The equation of state of the Hubbard model on a chain with four-rings and five sites per cell

Spin-½ electrons move on an infinite one-dimensional lattice with sites A, B, C, D and E in each cell. Each cell's bonds, with the far end's cell offset in brackets, are of four types:
  α: A–C, B–D
  β: A–D
  γ: B–C
  δ: B–E, E–C(1)
Coordination numbers are 2 for A, D and E, and 3 for B and C.

  H = −Σ_bonds t T_ij + Σ_sites U d_i,

with T_ij = Σ_σ (c†_iσ c_jσ + h.c.), n_i = n_i↑ + n_i↓ and d_i = n_i↑ n_i↓. Here t = 1 and U = 4. Let e(n) be the ground-state energy per site at n electrons per site. What do bounds on it prove about the chemical potential, the charge gap at n = 1 and phase separation?

Bounds are rounded outwards (lower ones down, upper ones up). Percentages come from the printed numbers.

Lower bounds come from Anderson's argument. In a symmetry-averaged state equivalent terms have equal means, so one cell of H − μ Σ n_i has the same mean as any cluster operator h with the same total coefficient for each type of term. That mean is at least the lowest level of h over all particle numbers, or the sum of these if several clusters share h. The equivalent sites are A ~ D and B ~ C. The coefficients are optimized on the sites A0 B0 C0 D0 (I) and B0 C0 D0 E0 (II), and then on B0 E0 A1 B1 C1 D1 E1 C2, there with T_ij and S_i·S_j allowed on further pairs (S_i the spin at i), in 5 s a point. Sites are named by position, so B1 is site B of cell 1. Upper bounds are from matrix-product states of bond dimension up to 56. The gap between the two is given relative to the energy that the upper bound gains over uncorrelated sites, filled at random so as to minimize just the on-site terms.

At n = 1, with sites numbered from 1 as listed, the coefficients on four sites, at μ = 2, round to
  h on I = −1.03(T_13 + T_24)/2 − T_14 − 0.16 T_23 + 7.94(d_1 + d_4)/2 − 0.29(d_2 + d_3)/2 − 3.97(n_1 + n_4)/2 + 0.14(n_2 + n_3)/2.
  h on II = −0.97 T_13 − 0.84 T_12 − 2 T_14 + 0.06 d_3 + 8.32 d_1 − 0.03 d_2 + 4 d_4 − 0.03 n_3 − 4.16 n_1 + 0.02 n_2 − 2 n_4.
With 0, 1, 2, … electrons the lowest levels are about 0.00, −3.07, −5.063, −5.075, −5.113, −5.080, −5.072, −3.08, −0.01 on I; 0.00, −5.57, −8.59, −8.716, −8.713, −8.709, −8.58, −5.56, 0.01 on II. The proved minima give e ≥ [−5.1126 − 8.7162 + 2 × 5]/5 ≥ −0.7658. A separate certificate, not shown, has less rounded coefficients, and its own minima over all particle numbers give −0.7638.

The table's other lower bounds, including all those on 8 sites, come from separate certificates that are not shown. Unless stated otherwise, what follows uses the better lower bound in each row. Each certificate holds at every density, as a line of slope μ below e(n).
n | lower bound, 4 sites | lower bound, 8 sites | upper bound | uncorrelated sites | gap | the better bound's line
1/5 | −0.4963 | −0.4760 | −0.4637 | 0 | 2.7% | −0.0406 − 2.177n
2/5 | −0.8869 | −0.8134 | −0.8032 | 0 | 1.3% | −0.3786 − 1.087n
3/5 | −1.0656 | −0.9090 | −0.8892 | 0 | 2.2% | −0.8628 − 0.077n
4/5 | −0.9881 | −0.8449 | −0.8315 | 0 | 1.6% | −1.4937 + 0.811n
1 | −0.7638 | −0.6309 | −0.6123 | 0 | 3.0% | −2.6309 + 2n
6/5 | −0.1881 | −0.0449 | −0.0315 | 0.8000 | 1.6% | −3.8717 + 3.189n
Exactly, e(0) = 0 and e(2) = 4.

Since e is convex, its slopes on either side of n lie between those of any chords to a lower and a higher density. The best chords give:
  n = 1/5: μ ≥ (−0.4760 − 0)/0.2 ≥ −2.38 and μ ≤ (−0.8032 + 0.4760)/0.2 ≤ −1.63
  n = 2/5: μ ≥ (−0.8134 + 0.4637)/0.2 ≥ −1.75 and μ ≤ (−0.8892 + 0.8134)/0.2 ≤ −0.37
  n = 3/5: μ ≥ (−0.9090 + 0.8032)/0.2 ≥ −0.53 and μ ≤ (−0.8315 + 0.9090)/0.2 ≤ 0.39
  n = 4/5: μ ≥ (−0.8449 + 0.8892)/0.2 ≥ 0.22 and μ ≤ (−0.6123 + 0.8449)/0.2 ≤ 1.17
  n = 1: μ ≥ (−0.6309 + 0.8315)/0.2 ≥ 1.00 and μ ≤ (−0.0315 + 0.6309)/0.2 ≤ 3.00
  n = 6/5: μ ≥ (−0.0449 + 0.6123)/0.2 ≥ 2.83 and μ ≤ (4 + 0.0449)/0.8 ≤ 5.06
The charge gap at n = 1, the jump of the slope, is at most 3.00 − 1.00 = 2. Chords cannot show that it is positive.

If two densities coexist, e is linear between them. That rules out these pairs, and any that enclose them:
  0 and 2/5: mixed with weights 1/2 and 1/2, they have energy at least −0.4067, but e(1/5) ≤ −0.4637;
  1/5 and 3/5: mixed with weights 1/2 and 1/2, they have energy at least −0.6925, but e(2/5) ≤ −0.8032;
  2/5 and 4/5: mixed with weights 1/2 and 1/2, they have energy at least −0.8292, but e(3/5) ≤ −0.8892;
  3/5 and 1: mixed with weights 1/2 and 1/2, they have energy at least −0.7700, but e(4/5) ≤ −0.8315;
  4/5 and 6/5: mixed with weights 1/2 and 1/2, they have energy at least −0.4449, but e(1) ≤ −0.6123;
  1 and 2: mixed with weights 4/5 and 1/5, they have energy at least 0.2952, but e(6/5) ≤ −0.0315.

At a given μ the density minimizes e − μn. A line a + sn and a trial value Φ of e − μn then require a + (s − μ)n ≤ Φ.
  At μ = −1 the state with n = 2/5 reaches −0.4032, so n ≥ (−0.4032 + 0.0406)/(−2.177 + 1) ≥ 0.30 and n ≤ (−0.4032 + 0.8628)/(−0.077 + 1) ≤ 0.50.
  At μ = 0 the state with n = 3/5 reaches −0.8892, so n ≥ (−0.8892 + 0.3786)/(−1.087) ≥ 0.46 and n ≤ (−0.8892 + 1.4937)/0.811 ≤ 0.75.
  At μ = 1 the state with n = 4/5 reaches −1.6315, so n ≥ (−1.6315 + 1.4937)/(0.811 − 1) ≥ 0.72 and n ≤ (−1.6315 + 2.6309)/(2 − 1) ≤ 1.00.
  At μ = 2 the state with n = 1 reaches −2.6123, so n ≥ (−2.6123 + 1.4937)/(0.811 − 2) ≥ 0.94 and n ≤ (−2.6123 + 3.8717)/(3.189 − 2) ≤ 1.06.